Diffusion coefficient of an exclusion process whose hops depend on four neighbours

Each site of an infinite chain is empty (0) or holds a particle (1). Strings of adjacent sites change at these rates:
001011 ⇌ 000111: 5 both ways
011001 ⇌ 010101: 1 both ways
011010 ⇌ 010110: 1 both ways
011011 ⇌ 010111: 2 both ways
101001 ⇌ 100101: 1 both ways
101010 ⇌ 100110: 1 both ways
101011 ⇌ 100111: 2 both ways
111000 ⇌ 110100: 5 both ways
111001 ⇌ 110101: 2 both ways
111010 ⇌ 110110: 2 both ways
111011 ⇌ 110111: 2 both ways
In equilibrium the sites are independent, and 0, 1 have probabilities 2/3, 1/3. Particles are conserved, so there is no gap: if nothing else is conserved, hydrodynamics predicts that a wave of small wave number k relaxes at the rate Dk². Bound the Green–Kubo coefficient D.

Bounds are rounded outwards (lower ones down, upper ones up). Percentages come from the printed bounds, and the one after “at least” is rounded down.

The density is 1/3, and the particle number's variance per site is χ = 2/9. By the Varadhan–Spohn formula, Dχ is the infimum of ΣPc(d + δG)². The sum is over the forward moves, of probability P, rate c and particle displacement d, and δG is the change in any weighted count G of local patterns. G = 0 gives Dχ ≤ (8/729)(5) + (8/729) + (8/729) + (4/729)(2) + (8/729) + (8/729) + (4/729)(2) + (8/729)(5) + (4/729)(2) + (4/729)(2) + (2/729)(2) = 148/729, so D ≤ 74/81.

Upper bounds. Let N count a pattern, with * for any site. Scaling one count optimally removes b²/A, where b = ΣPc·d·δG and A = ΣPc·δG². For G = N(1*11) − N(11*1), the flux Pc splits by (d, δG) as (1, −1): 848/6561, (1, 0): 28/729, (1, 1): 64/2187, (1, 2): 40/6561. The distinct gains from a pattern of up to 5 sites that contains no 0, alone or less its mirror image:
G | b | A | D ≤
N(1*11) | −32/729 | 640/6561 | 0.8247
N(1**11) | −104/6561 | 8/81 | 0.9022
N(1*111) | −56/2187 | 40/729 | 0.8599
N(1*11) − N(11*1) | −64/729 | 400/2187 | 0.7240
N(1**11) − N(11**1) | −208/6561 | 0.1135 | 0.8738
N(1*111) − N(111*1) | −112/2187 | 0.09484 | 0.7892
Together, N(1*11) − N(11*1) and N(1**11) − N(11**1) have A = [[10800,1440], [1440,6704]]/59049 and b = (−64/729, −208/6561). The weights −A⁻¹b = (0.456, 0.181) remove b·A⁻¹b, and give D ≤ 0.7077.

Lower bounds. Take other reversible rates a, of either sign, on the same moves, such that forward minus backward rates in a window equal h(window less its last site) − h(window less its first). Then ΣPa·δG = 0 for every G, and Cauchy–Schwarz gives Dχ ≥ (ΣPad)²/Σ(Pa²/c).
With each rule padded to 6 sites, take a = 1 for 001011→000111, 1 for 011010→010110, 2 for 011011→010111, 1 for 101011→100111, 1 for 111000→110100, 1 for 111001→110101, 2 for 111010→110110, 3 for 111011→110111, and otherwise 0. Then h = [**111] − [*1*11] + [*111*] − [11*1*] + [111**], where brackets test a pattern. So Dχ ≥ (2/27)²/(67/1215), and D ≥ 30/67.
With each rule padded to 8 sites, take a = 5 for 00010110→00001110, 3 for 00010111→00001111, 5 for 10010110→10001110, 3 for 10010111→10001111, 2 for 00110011→00101011, 2 for 10110011→10101011, 5 for 00110100→00101100, 3 for 00110101→00101101, 3 for 10110100→10101100, 1 for 10110101→10101101, 8 for 00110110→00101110, 6 for 00110111→00101111, 6 for 10110110→10101110, 4 for 10110111→10101111, 2 for 11010100→11001100, 2 for 11010101→11001101, 5 for 01010110→01001110, 3 for 01010111→01001111, 7 for 11010110→11001110, 5 for 11010111→11001111, 5 for 01110000→01101000, 5 for 01110001→01101001, 3 for 11110000→11101000, 3 for 11110001→11101001, 5 for 01110010→01101010, 7 for 01110011→01101011, 3 for 11110010→11101010, 5 for 11110011→11101011, 8 for 01110100→01101100, 6 for 01110101→01101101, 6 for 11110100→11101100, 4 for 11110101→11101101, 11 for 01110110→01101110, 9 for 01110111→01101111, 9 for 11110110→11101110, 7 for 11110111→11101111, and otherwise 0. Then h = 5[***111*] − 2[***1111] − 5[**1*11*] + 2[**1*111] + 5[**111**] − 2[**1111*] + 2[*1*1*11] − 2[*1*11*1] − 2[*11**11] − 5[*11*1**] + 2[*11*1*1] + 2[*11*11*] + 5[*111***] − 2[*1111**] + 2[1*1*11*] − 2[1*11*1*] − 2[11**11*] + 2[11*1*1*] + 2[111*1**] − 2[1111***]. So Dχ ≥ (74/243)²/(8899/10935), and D ≥ 0.5127.

Optimizing over all patterns, or all such rates, within a window:
sites | independent choices of a | D ≥ | D ≤ | seconds
2 | – | – | 0.9136 | <0.01
3 | – | – | 0.9136 | <0.01
4 | – | – | 0.7240 | <0.01
5 | – | – | 0.7074 | <0.01
6 | 1 | 0.4477 | 0.6532 | 0.03
7 | – | – | 0.6394 | 0.2
8 | 3 | 0.5133 | 0.6309 | 0.5
10 | 14 | 0.5525 | – | 1

So 0.5525 ≤ D ≤ 0.6309, a width of 12% of the upper bound. The uncorrelated estimate G = 0 is too high by at least 44%. With the same rates at other densities (a on 8 sites, G on 7):
density | bound from G = 0 | D ≥ | D ≤
1/19 | 0.03593 | 0.01709 | 0.01811
1/7 | 0.2308 | 0.1160 | 0.1334
3/5 | 1.757 | 1.202 | 1.450
9/11 | 2.003 | 1.696 | 1.888